Two electrons in a triple well, in one dimension

Two electrons (ħ = m = 1) move in the continuum on the whole line, in the potential v(x) = −2 exp(−(x + 2.5)²) − 3 exp(−x²) − 2.5 exp(−(x − 2.5)²). They have the softened Coulomb repulsion w(r) = 2/√(r² + 0.25). E is the lowest singlet, and E′ the lowest triplet.

Bounds, including those on v and orbital energies, are rounded outwards (lower ones down, upper ones up). Gaps come from the printed numbers.

Cutting the line at ±8 with Neumann conditions can only lower E, and v ≥ −0.001 outside. With one or two electrons out there, their repulsion dropped and the rest bounded as below, the energy is at least −2.070 − 0.001 = −2.071 or −2 × 0.001 = −0.002. So a lower bound for |x| < 8 holds on the whole line, up to −2.071.

Inside the cuts, orbitals 1 to 4 have energies of at least −2.070, −1.603, −1.236, −0.522. Dropping w gives E ≥ −2 × 2.070 = −4.140.

A preliminary trial state gives E ≤ −2.87. Bazley's inequality w ≥ P[P(w + c)⁻¹P]⁻¹P − c holds for any projection P and shift c > 0. If P keeps the orbital products with energy under the cutoff −2.87 + c, all others stay at or above −2.87, and a finite matrix gives the bound. For the orbitals (1,1) alone, ⟨w⟩ ≈ 2.434 would become 1/0.3647 − 0.7 ≈ 2.042 at c = 0.7. The cutoff −2.17 keeps seven singlets and gives −2.874. The best trial state's main configurations in the first eight orbitals have these uncertified weights.
orbitals | energy | in that matrix's lowest state | in the best trial state
(1,2) | −2.070 − 1.603 = −3.673 | 0.5780 | 0.5758
(1,1) | −2 × 2.070 = −4.140 | 0.2038 | 0.2005
(2,2) | −2 × 1.603 = −3.206 | 0.1000 | 0.0995
(1,3) | −2.070 − 1.236 = −3.306 | 0.0775 | 0.0771
(2,3) | −1.603 − 1.236 = −2.839 | 0.0207 | 0.0211
(1,4) | −2.070 − 0.522 = −2.592 | 0.0200 | 0.0197
(2,4) | −1.603 − 0.522 = −2.125 | left out | 0.0029
all others | – | under 0.0005 | 0.0034

Rayleigh–Ritz with walls at ±8 gives upper bounds, and gaps are relative to w's effect, 1.27.
c | cutoff | Neumann states | lower | upper | gap | time
0.7 | −2.17 | 7 | −2.874 | −2.858 | 1.3% | 50 ms
1.5 | −1.37 | 17 | −2.8729 | −2.8716 | 0.10% | 50 ms
3 | 0.13 | 43 | −2.87264 | −2.87246 | 0.014% | 60 ms
10 | 7.13 | 197 | −2.872596 | −2.872584 | 0.00094% | 0.096 s
So −2.872596 ≤ E ≤ −2.872584. Removing one electron leaves one electron in [−2.06988, −2.06987], costing 0.802704 to 0.802726.

The same method encloses the other state.
state | bound without w (inside the cuts) | main orbitals and weight | lower | upper | minus E
lowest triplet | −3.673 | (1,2), 93% | −2.8604790 | −2.8604762 | [0.0121050, 0.0121198]

Other repulsions give:
w | E | E′ − E
0.2/√(r² + 0.25) | [−3.90670, −3.90669] | [0.32277, 0.32279]
0.5/√(r² + 0.25) | [−3.61516, −3.61515] | [0.16046, 0.16048]
1/√(r² + 0.25) | [−3.30083, −3.30081] | [0.05334, 0.05337]
3/√(r² + 0.25) | [−2.51407, −2.51405] | [0.00343, 0.00347]